Sharing out the kinetic energy in H₇⁶⁺ as a piece of the diamond lattice

Nuclei 1–7, each of charge 1, are fixed at (0,2,4), (1,1,3), (2,0,0), (2,2,2), (3,1,1), (3,3,3) and (4,4,2), in units of 0.8/√3. An electron in ℝ³, at distances r₁, …, r₇ from them, has H = −½Δ − 1/r₁ − … − 1/r₇ in atomic units. How well do fragments of fewer than 7 nuclei bound its ground energy E from below?

Bounds are rounded outwards (lower ones down, upper ones up). Gaps, and the percentages of them closed, come from the printed bounds.

The point group C₃ makes the sites within {1,3,7} and {2,5,6} equivalent. The distances are
site | to 1 | to 2 | to 3 | to 4 | to 5 | to 6 | to 7
1 | 0 | 0.8 | 2.26 | 1.31 | 2.01 | 1.53 | 2.26
2 | 0.8 | 0 | 1.53 | 0.8 | 1.31 | 1.31 | 2.01
4 | 1.31 | 0.8 | 1.31 | 0 | 0.8 | 0.8 | 1.31

If H is an average of Hamiltonians with charges on fewer sites, E is at least the average of their ground energies, since H's ground state is a trial state for each of these fragments. If each fragment's weight is shared among its images under C₃, it's enough to match the total charges 3 on {1,3,7}, 3 on {2,5,6} and 1 on {4}. Single atoms do best with charge 7 each and the weights 3/7, 3/7 and 1/7, which gives E ≥ −24.5. For more sites, a search with linear programs picks weights, and charges in steps of 0.5. Beyond pairs it skips some sets of sites, favouring the most spread out. Pairs are certified in spheroidal coordinates, larger fragments by Birman–Schwinger.

With nearest-neighbour pairs:
−½Δ − 4/r₁ − 3/r₂ (sites 0.8 apart) ≥ −12.09, weight 3/4
−½Δ − 3/r₂ − 4/r₄ (sites 0.8 apart) ≥ −12.09, weight 1/4
The charges add up: (3/4)(4) = 3 on {1,3,7}; (3/4)(3) + (1/4)(3) = 3 on {2,5,6}; (1/4)(4) = 1 on {4}. So E ≥ −(3/4)(12.09) − (1/4)(12.09) ≥ −12.09.

With all pairs:
−½Δ − 3.5/r₁ − 3.5/r₄ (sites 1.31 apart) ≥ −9.21, weight 2/7
−½Δ − 3.5/r₁ − 3.5/r₅ (sites 2.01 apart) ≥ −7.93, weight 4/7
−½Δ − 3.5/r₂ − 3.5/r₅ (sites 1.31 apart) ≥ −9.21, weight 1/7
The charges add up: (2/7)(3.5) + (4/7)(3.5) = 3 on {1,3,7}; (4/7)(3.5) + (1/7)(7) = 3 on {2,5,6}; (2/7)(3.5) = 1 on {4}. So E ≥ −(2/7)(9.21) − (4/7)(7.93) − (1/7)(9.21) ≥ −8.48.

With triples:
−½Δ − 2/r₁ − 2/r₃ − 2/r₄ (sites 2.26, 1.31, 1.31 apart) ≥ −5.30, weight 1/5
−½Δ − 2.5/r₁ − 2.5/r₃ − 2.5/r₄ ≥ −7.22, weight 6/25
−½Δ − 2.5/r₁ − 2.5/r₅ − 2/r₆ (sites 2.01, 1.53, 1.31 apart) ≥ −6.31, weight 2/5
−½Δ − 2.5/r₂ − 2.5/r₅ − 2.5/r₆ (sites 1.31, 1.31, 1.31 apart) ≥ −7.84, weight 4/25
The charges add up: (1/5)(4) + (6/25)(5) + (2/5)(2.5) = 3 on {1,3,7}; (2/5)(4.5) + (4/25)(7.5) = 3 on {2,5,6}; (1/5)(2) + (6/25)(2.5) = 1 on {4}. So E ≥ −(1/5)(5.30) − (6/25)(7.22) − (2/5)(6.31) − (4/25)(7.84) ≥ −6.58.

With quadruples:
−½Δ − 1.5/r₁ − 1.5/r₂ − 2/r₅ − 2/r₆ (sites 0.8, 2.01, 1.53, 1.31, 1.31, 1.31 apart) ≥ −6.40, weight 2/9
−½Δ − 1.5/r₁ − 2/r₂ − 2.5/r₅ − 2.5/r₆ ≥ −8.37, weight 1/9
−½Δ − 1.5/r₁ − 2/r₃ − 1.5/r₄ − 1.5/r₆ (sites 2.26, 1.31, 1.53, 1.31, 2.01, 0.8 apart) ≥ −5.57, weight 1/3
−½Δ − 2/r₁ − 2/r₃ − 1.5/r₄ − 1.5/r₆ ≥ −6.01, weight 1/3
The charges add up: (2/9)(1.5) + (1/9)(1.5) + (1/3)(3.5) + (1/3)(4) = 3 on {1,3,7}; (2/9)(5.5) + (1/9)(7) + (1/3)(1.5) + (1/3)(1.5) = 3 on {2,5,6}; (1/3)(1.5) + (1/3)(1.5) = 1 on {4}. So E ≥ −(2/9)(6.40) − (1/9)(8.37) − (1/3)(5.57) − (1/3)(6.01) ≥ −6.22.

All 7 nuclei together, with 11 Sturmian shells each, give −5.9420 ≤ E ≤ −5.9370 in 1.2 s. Gaps are measured from −5.9370.
fragments | site sets tried | lower | gap/(−E) | previous gap closed | added time
atoms | 3 | −24.5 | 313% | – | –
nearest-neighbour pairs | 2 | −12.09 | 104% | 67% | 0.1 s
all pairs | 7 | −8.48 | 43% | 59% | 0.2 s
triples | 9 | −6.58 | 11% | 75% | 6.9 s
quadruples | 7 | −6.22 | 4.8% | 56% | 18 s

By weight, the chosen pairs are 1.71 apart, against 1.43 over all 21 pairs. Searching again without one pair and its equivalents takes −8.48 to −8.92 for {1,4}, −8.79 for {1,5} and −8.63 for {2,5}. The pair bound lets each fragment choose its own state, with these uncertified moments:
state | ⟨−½Δ⟩ | ⟨1/r⟩ at 1,3,7 | ⟨1/r⟩ at 2,5,6 | ⟨1/r⟩ at 4
{1,4}, charges 3.5, 3.5 | 5.35 | 2.08 | – | 2.08
{1,5}, charges 3.5, 3.5 | 5.83 | 1.97 | 1.97 | –
{2,5}, charges 3.5, 3.5 | 5.35 | – | 2.08 | –
all 7 | 1.7 | 0.785 | 1.19 | 1.66
On average they pay 5.62 of kinetic energy for 14.1 of attraction, where the real state pays 1.7 for 7.6.

The nuclei repel by at least 16.86, so the −12.09 from nearest-neighbour pairs, unlike the atoms' bound, puts this geometry above −0.5, the energy of hydrogen and 6 distant bare nuclei.